Ising network of six spins with a mode that stretches one bond and shortens another

With Pauli matrices X, Y, Z, and no cut-off on the quanta, whose energy is the unit,
H = h + a†a + gV(a + a†), g = 0.8,
h = X₁ + X₂ + X₃ + X₄ + X₅ + X₆ + 0.5(Z₁Z₂ + Z₁Z₄ + Z₂Z₃ + Z₂Z₄ + Z₂Z₅ + Z₃Z₄ + Z₃Z₆ + Z₄Z₅ + Z₅Z₆),
V = Z₂Z₄ − Z₅Z₆.
Enclose the lowest energy E.

Bounds are rounded outwards (lower ones down, upper ones up). Gaps come from the printed numbers.

h has the lowest level −6.5282. With |A|² = A†A, dropping |a + gV|² leaves h − 0.64V² ≥ −8.145, where
V² = 2 − 2Z₂Z₄Z₅Z₆.
The bound ignores the commutators
C = [h, V] = −2i(Y₂Z₄ + Z₂Y₄ − Y₅Z₆ − Z₅Y₆),
D = [V, C] = −4(X₂ + X₄ + X₅ + X₆),
C†C = 16 + 8(X₂X₄ + X₅X₆) − 8(Y₂Z₄Y₅Z₆ + Y₂Z₄Z₅Y₆ + Z₂Y₄Y₅Z₆ + Z₂Y₄Z₅Y₆).

Eigenstates have ⟨[H, Va]⟩ = ⟨(C − V)a − gV²⟩ = 0. Adding cg times this and its adjoint turns the square into |a + g(1 − c)V − gcC|², and leaves h − g²[(1 + c²)V² − c(1 − c)D + c²C†C]. Its lowest level, a lower bound on E for any c, is at least −7.831 at c = 0.05, −7.658 at 0.1, −7.630 at 0.15, −7.787 at 0.2 and −8.237 at 0.25 (near the best of eleven values tried, 20 ms in all). For c = 0.15 the operator is
h − 0.6544V² + 0.0816D − 0.0144C†C = −1.5392 + X₁ + X₃ + 0.6736(X₂ + X₄ + X₅ + X₆) + 0.5(Z₁Z₂ + Z₁Z₄ + Z₂Z₃ + Z₂Z₄ + Z₂Z₅ + Z₃Z₄ + Z₃Z₆ + Z₄Z₅ + Z₅Z₆) − 0.1152(X₂X₄ + X₅X₆) + 0.1152(Y₂Z₄Y₅Z₆ + Y₂Z₄Z₅Y₆ + Z₂Y₄Y₅Z₆ + Z₂Y₄Z₅Y₆) + 1.3088Z₂Z₄Z₅Z₆.

The adiabatic bound works with the coordinate q = (a + a†)/2 instead. The zero-point energy of an oscillator of frequency κ gives a†a ≥ (1 − κ²)q² − (1 − κ)/2, and what is left can be minimized at each q. The lowest level of h + 1.6qV is concave in q, so it lies above its chords, and its slope is at most 3.2 in size. At q = −2, −1.75, …, 2 it is at least −11.149, −10.412, −9.69, −8.992, −8.328, −7.716, −7.185, −6.774, −6.529, −6.475, −6.607, −6.897, −7.31, −7.815, −8.388, −9.009, −9.667. With κ = 0.1 the worst piece is −5.502 + 2.792q + 0.99q² − 0.45, at q ≈ −1.410, so E ≥ −7.921. A finer and wider grid gives −7.918 at κ = 0.1, and a coherent state at q = −1.375 gives E ≤ −7.446.

Ritz gives −6.906 with 1 quantum, −7.144 with 2, −7.410 with 4 and −7.5059 with 8. From below, E ≥ x if every 64×64 pivot Fₙ = h + n − x − (n + 1)g²VFₙ₊₁⁻¹V is positive, where a completed square shows Fₙ ≥ n/2 for large n. With that and Ritz at 25 quanta, E is in [−7.5075686, −7.5075685] (0.1 s). Relative to the shift from h's level (≈ 0.979) the gaps are 65% (square), 13% (commutator) and 42% (adiabatic).

uncertified means | h | V² | D | C†C
lowest level at c = 0 | −6.29 | 2.91 | 12.09 | 19.61
at c = 0.15 | −5.77 | 3.37 | 7.82 | 20.44
Ritz state, with ⟨a†a⟩ ≈ 1.8 | −5.59 | 3.43 | 6.93 | 22.18

As g varies, with the lower bounds on the left:
g | square | commutator (c) | adiabatic (κ) | E | coherent state
0.2 | −6.615 | −6.569 (0.15) | −6.633 (0.88) | [−6.554, −6.553] | −6.534
0.4 | −6.885 | −6.704 (0.15) | −6.813 (0.65) | [−6.642, −6.641] | −6.565
0.6 | −7.376 | −6.994 (0.15) | −7.160 (0.3) | [−6.872, −6.871] | −6.744
0.8 | −8.145 | −7.630 (0.15) | −7.918 (0.1) | [−7.508, −7.507] | −7.446
1.2 | −10.746 | −10.388 (0.05) | −10.787 (0.05) | [−10.311, −10.310] | −10.296
1.6 | −14.892 | −14.682 (0.05) | −15.144 (0) | [−14.648, −14.647] | −14.641